Free fermions in disguise: an open chain of seven spins with multi-spin terms

Each site has a spin ½ with Pauli matrices X, Y, Z, and a string is a product of these. Enclose the lowest eigenvalue E₀ of
  (a) H = −2X₁ − Z₁X₂ − Z₁Z₂X₃ − Z₃X₄ − Z₃Z₄X₅ − 2Z₄Z₅X₆ − 2Z₅Z₆X₇
  (b) H = −X₁ − 2Z₁X₂ − Z₁Z₂X₃ − Z₃X₄ − 2Z₃Z₄X₅ − 2Z₄Z₅X₆ − Z₅Z₆X₇
  (c) H = −X₁ − Z₁X₂ − 2Z₁Z₂X₃ − 3Z₃X₄ − 2Z₃Z₄X₅ − Z₄Z₅X₆ − 2Z₅Z₆X₇
  (d) H = −X₁ − 2Z₁X₂ − Z₁Z₂X₃ − 2Z₃X₄ − 2Z₃Z₄X₅ − Z₄Z₅X₆ − 2Z₅Z₆X₇

Bounds, including intermediate ones, are rounded outwards (lower ones down, upper ones up). Percentages come from the rounded numbers as printed.

(a) A sum Σ aP of mutually anticommuting strings squares to Σ a², so it is at least −√(Σ a²). Splitting the terms into such groups,
  −2X₁ − Z₁X₂ − Z₁Z₂X₃ ≥ −√(4 + 1 + 1) = −√6
  −Z₃Z₄X₅ − 2Z₄Z₅X₆ − 2Z₅Z₆X₇ ≥ −√(1 + 4 + 4) = −3
  −Z₃X₄ ≥ −1
and E₀ ≥ −4 − √6 ≥ −6.4495.

Among earlier terms, the j-th anticommutes with just those from number k on, where k = 1, 1, 3, 3, 4, 5 for j = 2 to 7. As k never falls, the anticommutation graph is a unit interval graph, with no claw and no chordless cycle beyond triangles. By the theorem of Fendley and of Elman, Chapman and Flammia, the levels are then all the sums Σ ±ε, where the 1/ε² are the roots of Q(u), the sum over commuting subsets of terms of Π(−u·coefficient²). Let Qⱼ be Q for the first j terms. A subset either omits the j-th term or omits its neighbours. From Q₀ = 1,
  Q₁ = Q₀ − 4uQ₀ = 1 − 4u
  Q₂ = Q₁ − uQ₀ = 1 − 5u
  Q₃ = Q₂ − uQ₀ = 1 − 6u
  Q₄ = Q₃ − uQ₂ = 1 − 7u + 5u²
  Q₅ = Q₄ − uQ₂ = 1 − 8u + 10u²
  Q₆ = Q₅ − 4uQ₃ = 1 − 12u + 34u²
  Q₇ = Q₆ − 4uQ₄ = 1 − 16u + 62u² − 20u³
So x = ε² is a root of x³ − 16x² + 62x − 20 = (x − 10)(x² − 6x + 2):
  ε² = 10, so ε = √10
  ε² = 3 − √7, so 0.595 < ε < 0.596
  ε² = 3 + √7, so 2.376 < ε < 2.377

Hence E₀ ≥ −0.596 − 2.377 − √10 = −2973/1000 − √10 ≥ −6.136 and E₀ ≤ −6.133, with a gap of at least 1.19 to the next distinct level. Numerically (uncertified) E₀ ≈ −6.1335, so the first bound was 5.2% too low.

(b) Grouping the terms,
  −X₁ − 2Z₁X₂ − Z₁Z₂X₃ ≥ −√(1 + 4 + 1) = −√6
  −2Z₃Z₄X₅ − 2Z₄Z₅X₆ − Z₅Z₆X₇ ≥ −√(4 + 4 + 1) = −3
  −Z₃X₄ ≥ −1
and E₀ ≥ −4 − √6 ≥ −6.4495.

From Q₀ = 1,
  Q₁ = Q₀ − uQ₀ = 1 − u
  Q₂ = Q₁ − 4uQ₀ = 1 − 5u
  Q₃ = Q₂ − uQ₀ = 1 − 6u
  Q₄ = Q₃ − uQ₂ = 1 − 7u + 5u²
  Q₅ = Q₄ − 4uQ₂ = 1 − 11u + 25u²
  Q₆ = Q₅ − 4uQ₃ = 1 − 15u + 49u²
  Q₇ = Q₆ − uQ₄ = 1 − 16u + 56u² − 5u³
So x = ε² is a root of x³ − 16x² + 56x − 5 = (x − 5)(x² − 11x + 1):
  ε² = 5, so ε = √5
  ε² = 11/2 − 3√13/2, so 0.302 < ε < 0.303
  ε² = 11/2 + 3√13/2, so 3.302 < ε < 3.303

Hence E₀ ≥ −0.303 − √5 − 3.303 = −1803/500 − √5 ≥ −5.843 and E₀ ≤ −5.840, with a gap of at least 0.604 to the next distinct level. Numerically E₀ ≈ −5.8416, so the first bound was 10% too low.

(c) Grouping the terms,
  −X₁ − Z₁X₂ ≥ −√(1 + 1) = −√2
  −2Z₁Z₂X₃ − 3Z₃X₄ − 2Z₃Z₄X₅ ≥ −√(4 + 9 + 4) = −√17
  −Z₄Z₅X₆ − 2Z₅Z₆X₇ ≥ −√(1 + 4) = −√5
and E₀ ≥ −√2 − √5 − √17 ≥ −7.7734.

From Q₀ = 1,
  Q₁ = Q₀ − uQ₀ = 1 − u
  Q₂ = Q₁ − uQ₀ = 1 − 2u
  Q₃ = Q₂ − 4uQ₀ = 1 − 6u
  Q₄ = Q₃ − 9uQ₂ = 1 − 15u + 18u²
  Q₅ = Q₄ − 4uQ₂ = 1 − 19u + 26u²
  Q₆ = Q₅ − uQ₃ = 1 − 20u + 32u²
  Q₇ = Q₆ − 4uQ₄ = 1 − 24u + 92u² − 72u³
So x = ε² is a root of x³ − 24x² + 92x − 72:
  1.03 < ε < 1.04, where it goes from about −0.22 to 0.70
  1.86 < ε < 1.87, where it goes from about 0.44 to −1.0
  4.41 < ε < 4.42, where it goes from about −4.4 to 22

Hence E₀ ≥ −1.04 − 1.87 − 4.42 = −7.33 and E₀ ≤ −7.300, with a gap of at least 2.06 to the next distinct level. Numerically E₀ ≈ −7.3071, so the first bound was 6.4% too low.

(d) Grouping the terms,
  −X₁ − 2Z₁X₂ − Z₁Z₂X₃ ≥ −√(1 + 4 + 1) = −√6
  −2Z₃Z₄X₅ − Z₄Z₅X₆ − 2Z₅Z₆X₇ ≥ −√(4 + 1 + 4) = −3
  −2Z₃X₄ ≥ −2
and E₀ ≥ −5 − √6 ≥ −7.4495.

From Q₀ = 1,
  Q₁ = Q₀ − uQ₀ = 1 − u
  Q₂ = Q₁ − 4uQ₀ = 1 − 5u
  Q₃ = Q₂ − uQ₀ = 1 − 6u
  Q₄ = Q₃ − 4uQ₂ = 1 − 10u + 20u²
  Q₅ = Q₄ − 4uQ₂ = 1 − 14u + 40u²
  Q₆ = Q₅ − uQ₃ = 1 − 15u + 46u²
  Q₇ = Q₆ − 4uQ₄ = 1 − 19u + 86u² − 80u³
So x = ε² is a root of x³ − 19x² + 86x − 80 = (x − 5)(x² − 14x + 16):
  ε² = 5, so ε = √5
  ε² = 7 − √33, so 1.12 < ε < 1.121
  ε² = 7 + √33, so 3.569 < ε < 3.57

Hence E₀ ≥ −1.121 − √5 − 3.57 = −4691/1000 − √5 ≥ −6.928 and E₀ ≤ −6.925, with a gap of at least 2.24 to the next distinct level. Numerically E₀ ≈ −6.9265, so the first bound was 7.6% too low.